An acceptor in a spherical valence band under uniaxial strain

The Luttinger parameters are γ₁ = 1 and γ₂ = γ₃ = 0.3. With spin-3/2 matrices J, in effective atomic units, H = 0.875p² − 0.3(p·J)² − 0.05J_z² − 1/r. Enclose E, the lowest level with F_z = L_z + J_z = 1/2 and even parity, in the 3D continuum.

Bounds are rounded outwards (lower ones down, upper ones up). Gaps and percentages come from the printed numbers.

The bands' inverse masses are 0.4 and 1.6. At p = 0 the states J_z = 3/2, 1/2, −1/2, −3/2 have energies −0.1125, −0.0125, −0.0125 and −0.1125, so the lowest edge is E₀ = −0.1125. The kinetic energy is ½p·Gp for a 12×12 matrix G, whose symmetric choice has eigenvalues −0.2 (×4), 1.3 (×6) and 2.5 (×2). The momenta commute, so 0.6iε_abc J_c can be added to G_ab for free, which makes them 0.4 (×10) and 4 (×2).

The kinetic energy is at least 0.2p², and the sector's lowest Coulomb level has n = 1, so E ≥ −1/(2·0.4·1²) − 0.1125 ≥ −1.3625. From above, the trial function e^(−λr) with nℓ, m, spin = 1s, 0, 1/2 has ⟨H⟩ = 0.5λ² − λ − 0.0125, and λ = 1 gives E ≤ −0.5125.

To prove E ≥ ε, show that H − ε has no negative eigenvalue. For a share t of the kinetic energy, write H − ε = [t(p² + λ²)/2 − 1/r] + W. The bracket is diagonal in the Sturmians, which are Coulomb functions with the common exponent λ and ⟨1/r⟩ = 1. Its entries are tλn − 1, with n = radial nodes + ℓ + 1, so only the first few are negative. W is a sum of squares ‖Xψ‖². Projecting each Xψ on a few Sturmians can only lower it, and leaves a finite matrix (Bazley–Fox).

Take t = 0.39, λ = 2.05 and ε = −0.932, so that W = ½p·(G − 0.39)p + diag(0.0000125, 0.1000125, 0.1000125, 0.0000125). Drop the last term, which is positive. Let c₁ to c₇ be ψ's coefficients on (nℓ, m, spin) = (1s, 0, 1/2), (2s, 0, 1/2), (3s, 0, 1/2), (3d, 2, −3/2), (3d, 1, −1/2), (3d, 0, 1/2), (3d, −1, 3/2). The bracket is nonnegative on all others, and on these it gives
  −0.2005c₁² + 0.599c₂² + 1.3985c₃² + 1.3985c₄² + 1.3985c₅² + 1.3985c₆² + 1.3985c₇².
Projected on n ≤ 2, the term in p·(G − t)p adds
  0.4689(c₁ − (√3/3)c₃ + (40√3/61)c₄ − (20√6/61)c₆ + (40√3/61)c₇)²
  + 1.250(c₄ − 0.8519c₅ + 0.6899c₆ − 0.4838c₇)²
  + 0.02525(c₅ − 0.7256c₆ + 0.6831c₇)²
  + 0.02187(c₆ − 0.5553c₇)²
  + 0.01664(c₇)².
The sum has the diagonal 0.268, 0.599, 1.55, 3.25, 2.33, 2.33, 2.33. Eliminating c₇ down to c₁ gives the pivots 2.33, 2.01, 2.06, 2.73, 1.47, 0.599, 0.016. With no negative pivots, E ≥ −0.932.

Now every square is projected on n ≤ N + 1 and ℓ ≤ max ℓ + 1. The upper bound is Rayleigh–Ritz's on n ≤ N, with its own λ, and both are checked in interval arithmetic.
N | max ℓ | functions | λ | t | lower | upper | gap/binding | seconds, given λ
1 | 0 | 1 | 1.9 | 0.398 | −0.834 | −0.51 | 0.49 | 0.2
2 | 1 | 2 | 1.8 | 0.398 | −0.816 | −0.51 | 0.46 | 0.2
3 | 2 | 7 | 1.8 | 0.398 | −0.793 | −0.761 | 0.048 | 0.2
5 | 4 | 21 | 1.8 | 0.398 | −0.7831 | −0.7748 | 0.012 | 0.2
7 | 5 | 39 | 1.8 | 0.39 | −0.7805 | −0.77674 | 0.0057 | 0.2
10 | 6 | 82 | 1.8 | 0.39 | −0.7788 | −0.77736 | 0.0022 | 0.2
14 | 7 | 134 | 1.8 | 0.39 | −0.77810 | −0.777547 | 8.3e-4 | 0.3
20 | 8 | 260 | 1.8 | 0.39 | −0.77779 | −0.777588 | 3.0e-4 | 0.5
28 | 10 | 468 | 1.8 | 0.39 | −0.777672 | −0.777595 | 1.2e-4 | 0.9
34 | 12 | 682 | 1.8 | 0.39 | −0.777641 | −0.777596 | 6.8e-5 | 2
The binding energy obeys 0.665096 ≤ E₀ − E ≤ 0.665141, and relative gaps use its lower end. The earlier lower bounds fall short of the best upper one by 88% (heaviest mass) and 23% (the worked projection).

Keeping only the lowest angular momenta, at N = 20 and the same λ, with t searched afresh:
max ℓ | its weight in ψ at N = 34 (uncertified) | lower | upper
0 | 0.8240 | −0.788 | −0.51
2 | 0.1759 | −0.77779 | −0.777557
4 | 2.3e-5 | −0.77779 | −0.777588
6 | 2.8e-9 | −0.77779 | −0.777588

The best Ritz function's moments (uncertified), with the first trial's in brackets, are ⟨1/r⟩ ≈ 1.50 (1.00), ⟨r⟩ ≈ 1.06 (1.50), ⟨p²⟩ ≈ 3.12 (1.00), ⟨J_z⟩ ≈ 0.432 (0.500) and ⟨J_z²⟩ ≈ 0.539 (0.250).

Other levels, bounded the same way:
sector | level | lower | upper | level − E ≥ | ≤
F_z = 3/2, even | 1 | −0.85193 | −0.85186 | −0.07434 | −0.07421
F_z = 3/2, odd | 1 | −0.37288 | −0.37287 | 0.40471 | 0.40478
F_z = 1/2, odd | 1 | −0.34936 | −0.34935 | 0.42823 | 0.42830

Varying the coefficient of J_z²:
coefficient of J_z² | E₀ | binding at least | at most
0 | 0 | 0.75145 | 0.75154
−0.025 | −0.05625 | 0.70807 | 0.70817
−0.05 | −0.1125 | 0.66509 | 0.66515
−0.1 | −0.225 | 0.58049 | 0.58065
−0.2 | −0.45 | 0.41815 | 0.41833